Low levels of a shifted logarithmic potential in six dimensions, bounded by tangent power laws

In the continuum in six dimensions, H = −∇² + V(r) (ħ = 1, mass ½), with V(r) = 10 ln(1 + r). A level (n,ℓ) has n radial nodes and angular momentum ℓ. Bound (0,0), (0,1), (0,2), (2,0), (1,2), (0,4), (2,1), (1,3) and (3,0), with errors relative to each level's kinetic energy.

Bounds are rounded outwards (lower ones down, upper ones up). Errors and gaps come from the printed numbers.

Here V′ = 10/(1 + r) is positive, and V″ = −10/(1 + r)². If V is a convex function of h(r), each tangent c + a h lies below V and bounds every level from below, by min–max. Concavity gives upper bounds. Any contact radius t is valid. The tables round the best t, and give the tangent's a and c, the level in the potential a h, and the bound that results. Errors are measured from the middle of the node count's intervals, in the last table.

For h = −1/r, rV″ + 2V′ = 10(2 + r)/(1 + r)² is positive, so V is convex in h. Then a = 10t²/(1 + t) and c = 10(ln(1 + t) + t/(1 + t)). The Coulomb levels give E ≥ c − 0.25a²/N², with N = n + ℓ + 2.5. This is best where t³V′ = 10t³/(1 + t) equals 2N².
level | N | t | a | c | level of a h | lower | error
(0,0) | 2.5 | 1.45 | 8.582 | 14.879 | −2.946 | 11.93 | 21%
(0,1) | 3.5 | 1.93 | 12.713 | 17.337 | −3.298 | 14.03 | 15%
(0,2) | 4.5 | 2.4 | 16.94 | 19.297 | −3.543 | 15.75 | 11%
(2,0) | 4.5 | 2.4 | 16.94 | 19.297 | −3.543 | 15.75 | 55%
(1,2) | 5.5 | 2.9 | 21.564 | 21.046 | −3.843 | 17.20 | 27%
(0,4) | 6.5 | 3.3 | 25.326 | 22.261 | −3.795 | 18.46 | 7.7%
(2,1) | 5.5 | 2.9 | 21.564 | 21.046 | −3.843 | 17.20 | 44%
(1,3) | 6.5 | 3.3 | 25.326 | 22.261 | −3.795 | 18.46 | 23%
(3,0) | 5.5 | 2.9 | 21.564 | 21.046 | −3.843 | 17.20 | 62%

For h = r², rV″ − V′ = −10(1 + 2r)/(1 + r)² is negative, so V is concave in h. Then a = 5/(t(1 + t)) and c = 10 ln(1 + t) − 5t/(1 + t). The oscillator gives E ≤ c + M√a, with M = 4n + 2ℓ + 6. This is best where t³V′ = 10t³/(1 + t) equals 0.5M².
level | M | t | a | c | level of a h | upper | error
(0,0) | 6 | 1.69 | 1.0998 | 6.754 | 6.292 | 13.05 | 16%
(0,1) | 8 | 2.2 | 0.7102 | 8.194 | 6.742 | 14.94 | 12%
(0,2) | 10 | 2.6 | 0.5342 | 9.198 | 7.309 | 16.51 | 10%
(2,0) | 14 | 3.5 | 0.31746 | 11.152 | 7.888 | 19.04 | 35%
(1,2) | 14 | 3.5 | 0.31746 | 11.152 | 7.888 | 19.04 | 22%
(0,4) | 14 | 3.5 | 0.31746 | 11.152 | 7.888 | 19.04 | 7.4%
(2,1) | 16 | 4 | 0.2500 | 12.094 | 8.000 | 20.10 | 32%
(1,3) | 16 | 4 | 0.2500 | 12.094 | 8.000 | 20.10 | 20%
(3,0) | 18 | 4.5 | 0.2020 | 12.957 | 8.090 | 21.05 | 38%

For h = ln r, rV″ + V′ = 10/(1 + r)² is positive, so V is convex in h. Then a = 10t/(1 + t) and c = 10(ln(1 + t) − t ln(t)/(1 + t)). By scaling, E ≥ c + a[ε − ½ ln a], where ε is a node-count bound for −∇² + ln r.
level | ε | t | a | c | level of a h | lower | error
(0,0) | 1.8443 | 1.55 | 6.078 | 6.697 | 5.725 | 12.42 | 5.1%
(0,1) | 2.1578 | 2 | 6.667 | 6.365 | 8.062 | 14.42 | 3.3%
(0,2) | 2.3962 | 2.5 | 7.14286 | 5.9827 | 10.0939 | 16.076 | 2.2%
(2,0) | 2.58 | 2.9 | 7.4359 | 5.693 | 11.725 | 17.41 | 9.5%
(1,2) | 2.6638 | 3.2 | 7.6190 | 5.489 | 12.560 | 18.04 | 4.7%
(0,4) | 2.75 | 3.4 | 7.72727 | 5.3596 | 13.3498 | 18.709 | 1.2%
(2,1) | 2.739 | 3.4 | 7.7273 | 5.360 | 13.265 | 18.62 | 7.1%
(1,3) | 2.8136 | 3.6 | 7.8261 | 5.236 | 13.969 | 19.20 | 3.6%
(3,0) | 2.8144 | 3.6 | 7.8261 | 5.236 | 13.975 | 19.21 | 9.3%

For h = r, V″ = −10/(1 + r)² is negative, so V is concave in h. Then a = 10/(1 + t) and c = 10(ln(1 + t) − t/(1 + t)). By scaling, E ≤ c + ε a^(2/3), where ε is a node-count bound for −∇² + r.
level | ε | t | a | c | level of a h | upper | error
(0,0) | 3.8176 | 1.63 | 3.802 | 3.472 | 9.300 | 12.78 | 6.8%
(0,1) | 4.6582 | 2.1 | 3.2258 | 4.540 | 10.170 | 14.71 | 5.4%
(0,2) | 5.4291 | 2.6 | 2.7778 | 5.587 | 10.728 | 16.32 | 4.7%
(2,0) | 6.5416 | 3.3 | 2.3256 | 6.912 | 11.483 | 18.40 | 17%
(1,2) | 6.6697 | 3.4 | 2.2727 | 7.089 | 11.529 | 18.62 | 11%
(0,4) | 6.8285 | 3.5 | 2.2222 | 7.263 | 11.628 | 18.90 | 3.7%
(2,1) | 7.1899 | 3.7 | 2.1277 | 7.603 | 11.894 | 19.50 | 16%
(1,3) | 7.3215 | 3.8 | 2.0833 | 7.769 | 11.943 | 19.72 | 9.8%
(3,0) | 7.7098 | 4.1 | 1.9608 | 8.253 | 12.078 | 20.34 | 20%

A validated node count gives the true levels. They are shown with the gap between the best bounds above, the uncertified kinetic energy and mean radius, and the local power 1 + rV″/V′ there:
level | E between | envelope gap | ⟨T⟩ | ⟨r⟩ | power
(0,0) | 12.573 and 12.574 | 12% | 3.03 | 1.65 | 0.38
(0,1) | 14.530 and 14.531 | 8.7% | 3.34 | 2.12 | 0.32
(0,2) | 16.1526 and 16.1527 | 6.9% | 3.56 | 2.59 | 0.28
(2,0) | 17.759 and 17.760 | 27% | 3.67 | 3.35 | 0.23
(1,2) | 18.216 and 18.217 | 15% | 3.76 | 3.42 | 0.23
(0,4) | 18.7555 and 18.7556 | 4.9% | 3.86 | 3.50 | 0.22
(2,1) | 18.891 and 18.892 | 23% | 3.81 | 3.80 | 0.21
(1,3) | 19.338 and 19.339 | 13% | 3.89 | 3.87 | 0.21
(3,0) | 19.568 and 19.569 | 29% | 3.85 | 4.18 | 0.19

Of the eight steps between these levels in order of energy, the envelopes prove (0,0) < (0,1), (0,1) < (0,2), (0,2) < (2,0) and (1,2) < (0,4).